Casimir bounds for a Heisenberg magnet on a graph of eight sites and ten bonds

Site i has spin sᵢ and spin vector Sᵢ (ħ = 1). Enclose the lowest eigenvalue E₀ of
  (a) H = S₁·S₂ + S₁·S₃ + S₂·S₄ + S₃·S₅ + S₃·S₆ + S₄·S₅ + S₄·S₆ + S₅·S₇ + S₆·S₈ + S₇·S₈, with all spins 1/2
  (b) H = S₁·S₂ + 2S₁·S₃ + 2S₂·S₄ + 2S₃·S₅ + 3S₃·S₆ + 2S₄·S₅ + 3S₄·S₆ + S₅·S₇ + S₆·S₈ + 3S₇·S₈, with all spins 1
  (c) H = 2S₁·S₂ + 3S₁·S₃ + 3S₂·S₄ + 2S₃·S₅ + 2S₃·S₆ + 2S₄·S₅ + 2S₄·S₆ + 3S₅·S₇ + 3S₆·S₈ + 2S₇·S₈, with all spins 1/2

Bounds are rounded outwards (lower ones down, upper ones up). Percentages come from the rounded numbers as printed.

(a) Giving each term its own lowest eigenvalue, E₀ ≥ −15/2. Larger blocks can do better, and the addition of angular momenta solves some of them.

If the spins of two groups of sites add up to p ≥ q, the scalar product of their spin vectors is at least −q(p + 1). Allowing stars (a site with some of its neighbours), write H as the sum of the left sides in
  (1/2)S₁·(S₂ + S₃) ≥ −(1/2)·(1/2)·2 = −1/2
  (1/2)S₂·(S₁ + S₄) ≥ −1/2
  (1/2)S₃·(S₁ + S₅ + S₆) ≥ −(1/2)·(1/2)·(5/2) = −5/8
  (1/2)S₄·(S₂ + S₅ + S₆) ≥ −5/8
  (1/2)S₅·(S₃ + S₄ + S₇) ≥ −5/8
  (1/2)S₆·(S₃ + S₄ + S₈) ≥ −5/8
  (1/2)S₇·(S₅ + S₈) ≥ −1/2
  (1/2)S₈·(S₆ + S₇) ≥ −1/2
The shared terms add up: 1/2 + 1/2 = 1 for S₁·S₂, S₁·S₃, S₂·S₄, S₃·S₅, S₃·S₆, S₄·S₅, S₄·S₆, S₅·S₇, S₆·S₈, S₇·S₈. So E₀ ≥ −9/2 = −4.5. Allowing bipartite blocks (two groups with every bond between them) gains nothing.

For an upper bound, take 4a + 2b − c − d, where a = (1,2)(3,5)(4,6)(7,8), b = (1,2)(3,6)(4,5)(7,8), c = (1,2)(3,7)(4,8)(5,6), d = (1,5)(2,6)(3,4)(7,8) are products of singlets (↑↓ − ↓↑)/√2. Between two of them, Sᵢ·Sⱼ is −3/4 or 3/4 times the overlap if their bonds link i to j in an odd or even number of steps, and otherwise 0. So
  ⟨a|H|a⟩ = (3/4)(−1 − 1 − 1 − 1) = −3
  ⟨a|b⟩ = 1/2, ⟨a|H|b⟩ = (3/8)(−1 − 1 − 1 − 1 − 1 − 1) = −9/4
  ⟨a|c⟩ = 1/4, ⟨a|H|c⟩ = (3/16)(−1 − 1 + 1 + 1 − 1 + 1 + 1 − 1) = 0
  ⟨a|d⟩ = 1/4, ⟨a|H|d⟩ = (3/16)(−1 + 1 + 1 − 1 + 1 + 1 − 1 − 1) = 0
  ⟨b|H|b⟩ = (3/4)(−1 − 1 − 1 − 1) = −3
  ⟨b|c⟩ = −1/4, ⟨b|H|c⟩ = (−3/16)(−1 + 1 − 1 − 1 + 1 − 1 − 1 − 1) = 3/4
  ⟨b|d⟩ = −1/4, ⟨b|H|d⟩ = (−3/16)(−1 − 1 − 1 + 1 − 1 − 1 + 1 − 1) = 3/4
  ⟨c|H|c⟩ = (3/4)(−1) = −3/4
  ⟨c|d⟩ = 1/4, ⟨c|H|d⟩ = (3/16)(−1 − 1) = −3/8
  ⟨d|H|d⟩ = (3/4)(−1) = −3/4
and ⟨H⟩ = [16·(−3) + 16·(−9/4) + 4·(−3) − 4·(3/4) − 4·(3/4) − 3/4 + 2·(−3/8) − 3/4]/[16 + 16·(1/2) − 8·(1/4) − 8·(1/4) + 4 − 4·(−1/4) − 4·(−1/4) + 1 + 2·(1/4) + 1] = −139/38 ≤ −3.6578.

Hence −4.5 ≤ E₀ ≤ −3.6578, a gap of 23% of the trial energy's depth below the spectrum's mean (at 0). Numerically (uncertified) E₀ ≈ −3.6642, so the lower bound has over 99% of the slack.

(b) Term by term, E₀ ≥ −40.

Allowing stars, write H as the sum of the left sides in
  S₁·S₂ ≥ −1·2 = −2
  2S₇·S₈ ≥ −2·1·2 = −4
  2S₃·(S₁ + S₅ + S₆) ≥ −2·1·4 = −8
  2S₄·(S₂ + S₅ + S₆) ≥ −8
  S₆·(S₃ + S₄ + S₈) ≥ −1·4 = −4
  S₇·(S₅ + S₈) ≥ −1·3 = −3
Here 2 + 1 = 3 for S₇·S₈, S₃·S₆, S₄·S₆. So E₀ ≥ −29. Allowing bipartite blocks gains nothing.

For an upper bound, take the state with
  S₃ + S₄ (spin 2) and S₅ + S₆ (spin 2) coupled to spin 0, with scalar product −6
  the singlets S₁·S₂ = S₇·S₈ = −2
In a group of sites at its largest spin p, Sᵢ acts as sᵢ/p times the group's spin, and an inner bond gives sᵢsⱼ. A bond between separate factors of the state gives ⟨Sᵢᶻ⟩⟨Sⱼᶻ⟩. This gives ⟨H⟩ = −2 + 2·(−3/2) + 3·(−3/2) + 2·(−3/2) + 3·(−3/2) + 3·(−2) = −23.

Hence −29 ≤ E₀ ≤ −23, a gap of 26% of the trial energy's depth below the spectrum's mean (at 0). Numerically E₀ ≈ −24.2756, so the lower bound has 79% of the slack.

(c) Term by term, E₀ ≥ −18.

Allowing stars, write H as the sum of the left sides in
  S₁·S₃ ≥ −(1/2)·(3/2) = −3/4
  3S₂·S₄ ≥ −3·(1/2)·(3/2) = −9/4
  2S₁·(S₂ + S₃) ≥ −2·(1/2)·2 = −2
  2S₅·(S₃ + S₄ + S₇) ≥ −2·(1/2)·(5/2) = −5/2
  2S₆·(S₃ + S₄ + S₈) ≥ −5/2
  S₇·(S₅ + S₈) ≥ −(1/2)·2 = −1
  S₈·(S₆ + S₇) ≥ −1
Here 1 + 2 = 3 for S₁·S₃; 2 + 1 = 3 for S₅·S₇, S₆·S₈; 1 + 1 = 2 for S₇·S₈. So E₀ ≥ −12. Allowing bipartite blocks gains nothing.

For an upper bound, take a + 5b − c, where a = (1,2)(3,4)(5,7)(6,8), b = (1,3)(2,4)(5,7)(6,8), c = (1,3)(2,5)(4,8)(6,7). Between two of them, Sᵢ·Sⱼ is −3/4 or 3/4 times the overlap if their bonds link i to j in an odd or even number of steps, and otherwise 0. So
  ⟨a|H|a⟩ = (3/4)(−2 − 3 − 3) = −6
  ⟨a|b⟩ = 1/2, ⟨a|H|b⟩ = (3/8)(−2 − 3 − 3 − 3 − 3) = −21/4
  ⟨a|c⟩ = 1/8, ⟨a|H|c⟩ = (3/32)(−2 − 3 − 3 − 2 − 2 + 2 + 2 − 3 − 3 + 2) = −9/8
  ⟨b|H|b⟩ = (3/4)(−3 − 3 − 3 − 3) = −9
  ⟨b|c⟩ = 1/4, ⟨b|H|c⟩ = (3/16)(−3 − 3 + 2 + 2 − 3 − 3 + 2) = −9/8
  ⟨c|H|c⟩ = (3/4)(−3) = −9/4
and ⟨H⟩ = [−6 + 10·(−21/4) − 2·(−9/8) + 25·(−9) − 10·(−9/8) − 9/4]/[1 + 10·(1/2) − 2·(1/8) + 25 − 10·(1/4) + 1] = −121/13 ≤ −9.3076.

Hence −12 ≤ E₀ ≤ −9.3076, a gap of 29% of the trial energy's depth below the spectrum's mean (at 0). Numerically E₀ ≈ −9.6102, so the lower bound has 89% of the slack.